Sturmian bounds for H₁₈¹⁷⁺ as a staggered octagonal dumbbell

Nucleus 1 (charge 1) is at (0,0,0.48); nucleus 2 (charge 1) is at (0,0,−0.48); nuclei 3–10 (charge 1) are at height z = 0.96, 1.56 from the z axis, at azimuths 0°, 45°, …, 315°; nuclei 11–18 (charge 1) are at height z = −0.96, 1.56 from the z axis, at azimuths 22.5°, 67.5°, …, 337.5°. They are held fixed. An electron in ℝ³, at distances r₁, …, r₁₈ from them, has H = −½Δ − 1/r₁ − … − 1/r₁₈ in atomic units. We enclose its ground energy E.

Bounds are rounded outwards (lower ones down, upper ones up), and the ratios Mv/v up for E's lower bound and down for its upper one. Gaps and percentages of −E come from the printed bounds.

The point group D₈d makes the sites within {1,2} and {3–18} equivalent. The table gives the distances Rᵢⱼ, the potential of the other charges Zⱼ, and ⟨H⟩ (rounded up) in each nucleus's own 1s orbital. Distances, overlaps and matrices are shown rounded, but used unrounded.
site | to 1,2 | to 3–18 | Σ Zⱼ/Rᵢⱼ | 1s energy
1 | 0.96 | 1.63 (×8), 2.12 (×8) | 9.71 | −9.25
3 | 1.63, 2.12 | 1.19 (×2), 2.01 (×2), 2.21 (×2), 2.59 (×2), 2.88 (×2), 3.12, 3.23 (×2), 3.61 (×2) | 7.62 | −7.57
Site 1 gives E ≤ −9.25, and merging all 18 units of charge gives E ≥ −162.

In the inner product of −½Δ + k²/2, k/rᵢ = Σₙ Pᵢₙ/n, where Pᵢₙ projects on the n² Sturmians of shell n about site i (hydrogen orbitals, all with exponent k). So H ≥ −k²/2 exactly when K = Σ ZᵢPᵢₙ/n is at most k (Birman–Schwinger). Past shell N, replacing 1/n by 1/(N+1) raises K and gives a lower bound on E, while replacing it by 0 gives an upper bound. As Σₙ Pᵢₙ = 1, either leaves a finite matrix.

For N = 1, K ≤ 9 + ½Σ ZᵢPᵢ₁, and that sum's nonzero eigenvalues are those of Mᵢⱼ = S(Rᵢⱼ)Zⱼ, with the overlap S(R) = (1+kR)e^(−kR). For a positive v, the top one lies between the least and greatest (Mv)ᵢ/vᵢ (Collatz–Wielandt). At k = 9.6, S(0.96) = 0.0010 and the rest are under 0.0005. With v = 1 the greatest ratio is 1.002. So K ≤ 9 + 1.002/2 ≤ 9.6, and E ≥ −46.08.
For the upper bound, K ≥ Σ ZᵢPᵢ₁. At k = 2.15, S(0.96) = 0.389, S(1.19) = 0.274, S(1.63) = 0.135, S(2.01) = 0.070, S(2.12) = 0.058, S(2.21) = 0.050, S(2.59) = 0.025, S(2.88) = 0.015, S(3.12) = 0.0094, S(3.23) = 0.0077 and S(3.61) = 0.0037. Here are M, with its columns summed over equivalent sites, and a v:
M | 1,2 | 3–18 | v | Mv/v
1 | 1.389 | 1.543 | 2 | 2.160
3 | 0.193 | 1.900 | 1 | 2.285
So K reaches 2.160 ≥ 2.15, and E ≤ −2.31125.

More shells, with k tuned, give these bounds in interval arithmetic. Only functions invariant under D₈d are needed, as the ground state is positive.
N | functions | tail 18/(N+1) | lower | upper | gap/(−E) | time
1 | 2 | 9 | −45.2 | −2.3 | 422% | 30 ms
2 | 7 | 6 | −22.3 | −4.0 | 180% | 30 ms
3 | 16 | 9/2 | −14.2 | −5.6 | 85% | 30 ms
4 | 30 | 18/5 | −11.2 | −7.2 | 39% | 30 ms
6 | 77 | 18/7 | −10.22 | −9.60 | 6.1% | 40 ms
8 | 156 | 2 | −10.173 | −10.131 | 0.41% | 80 ms
12 | 452 | 18/13 | −10.1623 | −10.1529 | 0.093% | 0.4 s
16 | 988 | 18/17 | −10.1603 | −10.1566 | 0.036% | 1.6 s
20 | 1838 | 6/7 | −10.1597 | −10.1578 | 0.019% | 7.8 s
From N = 12 to 20 the gap falls like N^−3.1. The upper bound passes site 1's −9.25 by N = 6. An uncertified Ritz calculation in 576 Gaussians gives −10.1585.

A cut only misprices the weight beyond it. Here, uncertified, are the N = 20 trial state's weights ⟨Pᵢₙ⟩ in percent, the Gaussians' ⟨1/rᵢ⟩ = −∂E/∂Zᵢ, and the same derivative of the N = 2 lower bound.
site | n=1 | 2 | 3 | 4 | 5 | 6 | 7 | n>7 | ⟨1/rᵢ⟩ | at N=2
1 | 20.6 | 34.5 | 28.3 | 13.1 | 2.8 | 0.3 | 0.2 | 0.2 | 1.29 | 4.42
3 | 0.5 | 2.6 | 9.1 | 20.7 | 29.6 | 24.3 | 10.2 | 3.0 | 0.546 | 2.21
So ⟨−½Δ⟩ ≈ −10.16 + 2×1.29 + 16×0.546 ≈ 1.2. Cutting only some sites from 12 shells to 2 drops the lower bound from −10.17 to −21.32 for {3–18} (110% of −E) and −10.26 for {1,2} (0.89%).

Multiplying every length by t, at N = 12, with the nuclear repulsion U ≥ 70.66/t:
t | E | gap/(−E) | E + U at least
0.25 | [−32.9826, −32.9773] | 0.016% | 249
0.5 | [−18.6218, −18.6158] | 0.032% | 122
0.75 | [−13.1006, −13.0933] | 0.056% | 81.1
1 | [−10.1623, −10.1529] | 0.093% | 60.4
1.25 | [−8.335, −8.322] | 0.16% | 48.1
1.5 | [−7.087, −7.069] | 0.25% | 40.0
2 | [−5.492, −5.462] | 0.55% | 29.8
E rises with t (Lieb–Simon), so each row's lower bound holds out to the next, starting from −162 at t = 0. That keeps E + U above hydrogen's −0.5 for all t ≤ 2.